A strict-correlation bound on the ground state of four electrons hopping on 11 sites of a face-centred cubic lattice

A finite lattice model has four spin-polarized electrons, at most one per site. With coordinates in units of 1/√2, the sites are A (0,1,0), B (2,1,0), C (1,2,0), D (3,2,0), E (0,0,1), F (1,1,1), G (0,2,1), H (2,2,1), J (1,2,2), K (2,3,2), L (1,3,3). The Coulomb pair energy 36/r is rounded to w = 36, 25, 21, 18, 16, 15, 14 at squared distances r² = 1, 2, 3, 4, 5, 6, 7. An attraction −w to F (−50 on the site itself) gives the rounded site energies v = A −36, B −36, C −36, D −21, E −36, F −50, G −36, H −36, J −36, K −21, L −18. With n_i counting the particles on site i, the Hamiltonian is Ĥ = T + Σ v_i n_i + W, where W is the total repulsion and T hops with amplitude −t = −3 along the bonds AC, AE, AF, AG, BC, BD, BF, BH, CF, CG, CH, DH, EF, FG, FH, FJ, GJ, HJ, HK, JK, JL, KL. E₀ is its lowest eigenvalue.

Bounds are rounded outwards (lower ones down, upper ones up). Gaps come from the printed numbers.

The pair energies are
   B  C  D  E  F  G  H  J  K  L
A 25 36 16 36 36 36 21 21 15 14
B    36 36 21 36 21 36 21 18 14
C       25 21 36 36 36 25 21 16
D          14 21 16 36 18 21 14
E             36 25 18 21 14 14
F                36 36 36 21 18
G                   25 36 21 21
H                      36 36 21
J                         36 36
K                            36

Upper bounds. Without hopping, the best configuration (list of occupied sites) is BEGL, with repulsion 21 + 21 + 14 + 25 + 14 + 21 = 116 and site energy −126, so E₀ ≤ −10. A trial vector from diagonalizing 330 states gives E₀ ≤ −24.97, with ⟨n⟩ = A 0.16, B 0.43, C 0.22, D 0.46, E 0.96, F 0.19, G 0.45, H 0.12, J 0.16, K 0.22, L 0.64 (rounding makes them total 4.01). Gaps are relative to the 14.97 that hopping gains.

Lower bounds. For any potential u, Ĥ = (T + Σ (v_i + u_i) n_i) + (W − Σ u_i n_i). The first part describes free fermions, and is at least the sum of its lowest filled levels, which are rounded down here. The second is classical, and is at least its minimum over the 330 configurations.
1. Take u = 0. The filled levels sum to −55.63 − 40.88 − 39.44 − 38.53 = −174.48. The classical minimum is 104, at CDEL (tied with DEGL). So E₀ ≥ −70.48 (gap 304%).
2. Take u = −v, which leaves bare hopping. The filled levels sum to −13.83 − 6.49 − 5.09 − 1.11 = −26.52. The classical minimum is 116 − 126 = −10, at BEGL. So E₀ ≥ −36.52 (gap 77%).
3. Take the mean field of the trial occupations, Σ_{j≠i} w_ij ⟨n_j⟩, rounded and shifted: u = (41, 25, 38, 8, 1, 55, 27, 45, 44, 23, 0). The filled levels sum to −35.51 − 18.99 − 16.86 − 12.44 = −83.80. The classical minimum is 148 − 148 = 0, at ADFJ. So E₀ ≥ −83.80 (gap 393%).
4. Maximize over u, which is Kohn–Sham theory with the strictly correlated functional, and round: u = (18, 18, 20, 2, 16, 35, 18, 26, 22, 4, 0). The filled levels sum to −29.78 − 23.42 − 22.54 − 20.04 = −95.78. The classical minimum is 119 − 55 = 64, at ADFL (tied with AEHL, BEGK, BEGL, BEHL, CDEJ, CEHL, DEFL and EGHL). So E₀ ≥ −31.78 (gap 45%).

Before u is rounded, mixtures of the free ground states and of the classical minima share one density, A 0.30, B 0.40, C 0.25, D 0.45, E 0.81, F 0.21, G 0.42, H 0.14, J 0.24, K 0.36, L 0.40 (uncertified; rounding makes them total 3.98). The determinant of the filled levels is itself a trial state, with energy at most −21.4. The gap of 6.81 has two sources: the trial vector lies 2.09 above step 4's sum of levels and 4.72 above its classical minimum. Eight of the vector's likeliest configurations are
configuration | repulsion W | Σu | W − Σu above its minimum | probability
BEGL | 21 + 21 + 14 + 25 + 14 + 21 = 116 | 52 | 0 | 0.128
DEGL | 14 + 16 + 14 + 25 + 14 + 21 = 104 | 36 | 4 | 0.088
DEFL | 14 + 21 + 14 + 36 + 14 + 18 = 117 | 53 | 0 | 0.073
CDEL | 25 + 21 + 16 + 14 + 14 + 14 = 104 | 38 | 2 | 0.072
BEGK | 21 + 21 + 18 + 25 + 14 + 21 = 120 | 56 | 0 | 0.070
BCEL | 36 + 21 + 14 + 21 + 16 + 14 = 122 | 54 | 4 | 0.041
ADEL | 16 + 36 + 14 + 14 + 14 + 14 = 108 | 36 | 8 | 0.033
EGHL | 25 + 18 + 14 + 25 + 21 + 21 = 124 | 60 | 0 | 0.033

Changing the hopping, with u optimized anew and each gap relative to that hopping's gain:
t | E₀ ≥, with u = 0 | E₀ ≥, best u | E₀ ≤ | gap
1 | −59.0 | −15.36 | −12.23 | 140%
2 | −64.5 | −23.41 | −17.94 | 69%
3 | −70.5 | −31.78 | −24.97 | 45%
8 | −106.9 | −74.64 | −65.20 | 17%
20 | −208.9 | −179.76 | −168.65 | 7.0%
80 | −736.9 | −708.73 | −697.00 | 1.7%